Four protons in the 0h9/2 shell with J = 0 and J = 8 pairing: bounds on the lowest I = 2 level

Four protons occupy one j = 9/2 orbit, a finite basis of 10 states, as in the simplest model of ²¹²Rn on a ²⁰⁸Pb core. In MeV,
H = −n₀ − 0.25 n₈,
where n_J counts the pairs of angular momentum J = 0, 2, …, 8. Bound E, the lowest of the two levels with total spin I = 2.

Bounds are rounded outwards (lower ones down, upper ones up), and the certificate's collected terms down. Gaps and percentages come from the printed numbers.

⟨H⟩ depends only on the mean n_J ≥ 0, so minimizing it under any conditions that every state obeys bounds E from below. There are 4·3/2 = 6 pairs, so E ≥ 6·(−1) = −6. Written as a sum over pairs, I² fixes X = 6 n₂ + 20 n₄ + 42 n₆ + 72 n₈ at I(I + 1) + 4·2·j(j + 1) = 6 + 198 = 204. These sum rules give −3.875, at n₀ = 19/6 and n₈ = 17/6.

The square of the rank-k multipole operator (k = 2, …, 9) can't be negative. Recoupled into pairs, it is G_k = 4 + 2 Σ R_k(J) n_J ≥ 0, with R_k(J) = −10{9/2 9/2 J; 9/2 9/2 k} (a 6j symbol). With v particles unpaired (the seniority), the quasi-spin Casimir gives n₀ = (4 − v)(8 − v)/20. The levels divide into 1 with v = 2 and 1 with v = 4, so n₀ ≤ 3/5.

Of these 9 inequalities the minimum violates five. Each step imposes the violated one that raises the bound most. Only the closest runners-up are named, and bounds come from the unrounded minima.
1. Imposing n₀ ≤ 3/5 gives E ≥ −1.250, at n₀ = 3/5, n₂ = 14/5 and n₈ = 13/5. In its place, G₃ (which was −5.1) would give −2.274, G₉ (which was −2.3) would give −2.326 and G₅ (which was −3.7) would give −2.466.
2. G₃ = 4 − (858 n₀ + 299 n₂ − 347 n₄ − 160 n₆ + 420 n₈)/429 is −56/33 there. Imposing G₃ ≥ 0 gives E ≥ −1.193, at n₀ = 3/5, n₂ ≈ 1.95, n₄ ≈ 1.08 and n₈ ≈ 2.37. In its place, G₉ (which was −0.26) would give −1.228.
Now all 9 hold. For a certificate, subtract the conditions with rounded multipliers, collect terms, and give all 6 pairs the lowest coefficient:
H ≥ H − 0.978 (3/5 − n₀) − 0.0339 G₃ + 0.00364 (X − 204)
≥ −1.4650 + 0.0458 n₀ + 0.0454 n₂ + 0.0453 n₄ + 0.1402 n₆ + 0.0452 n₈
≥ −1.4650 + 6·0.0452 ≥ −1.194. The unrounded certificate, which isn't printed, proves the stronger −1.193.
Leaving out one group at a time, the linear program falls to −2.137 without seniority and to −1.250 without the odd-rank G_k, and can spare the even-rank G_k.

Trial states in this sector bound E from above. The one of seniority 2, with n_J ≈ 0.60, 1.43, 1.22, 0.89, 1.85, gives E ≤ −1.063. One of greatest G₂, with n_J ≈ 0.56, 1.36, 1.58, 0.52, 1.98, gives E ≤ −1.052. The best I = 2 vector in 16 determinants (10 ms), with n_J ≈ 0.59, 1.40, 1.36, 0.72, 1.92, gives E ≤ −1.072. The best vector's excess of 0.122 MeV over −1.194 comes from the certificate's terms (multiplier times value in the unrounded state), led by 0.095·0.725 for n₆ (56%), 0.0339·1.33 for G₃ (37%) and 0.978·0.00666 for (3/5 − n₀) (5%). The other 2% is rounding and smaller terms.

For O of the form a†a†a† (T1) or a†a†a (T2), the three-body terms of O†O + OO† ≥ 0 cancel, which leaves 22 matrix conditions on the n_J, of size ≤ 5. Step 2 violates eight, above all T2 at rank 3/2. That one implies −79 n₀ + 129 n₄ + 200 n₆ − 98 n₈ ≥ 0, where step 2 has −140, and this cut alone gives −1.144. With all 22, a minimum (uncertified) has n_J ≈ 0.60, 1.39, 1.62, 0.29, 2.10.
conditions | E ≥ | gap | time
sum rules | −3.875 | 280% | <1 ms
linear program | −1.193 | 12% | <1 ms
+ T1 | −1.138 | 6.6% | 20 ms
+ T2 | −1.125 | 5.3% | 40 ms
Gaps to the upper bound are shares of the 1 MeV spread of the pair energies. So −1.125 ≤ E ≤ −1.072 MeV, with the lower bound from the T2 row, whose own certificate isn't printed.

Nearby spins have these numbers of levels, two lower bounds and upper bound.
I | levels | linear program | + T1, T2 | E ≤
0 | 2 | −2.15 | −2.05 | −2.04
2 | 2 | −1.20 | −1.13 | −1.07
3 | 1 | −0.63 | −0.53 | −0.17
4 | 3 | −1.25 | −1.17 | −0.93
5 | 1 | −0.70 | −0.60 | −0.39
6 | 3 | −1.33 | −1.23 | −1.12
7 | 1 | −0.79 | −0.68 | −0.57
8 | 2 | −1.44 | −1.32 | −1.25
The ground state lies at or below −2.04. Run on all 11 possible spins, listed or not, the linear program proves that it has I = 0, the least bound among the rest being −1.44 at I = 8.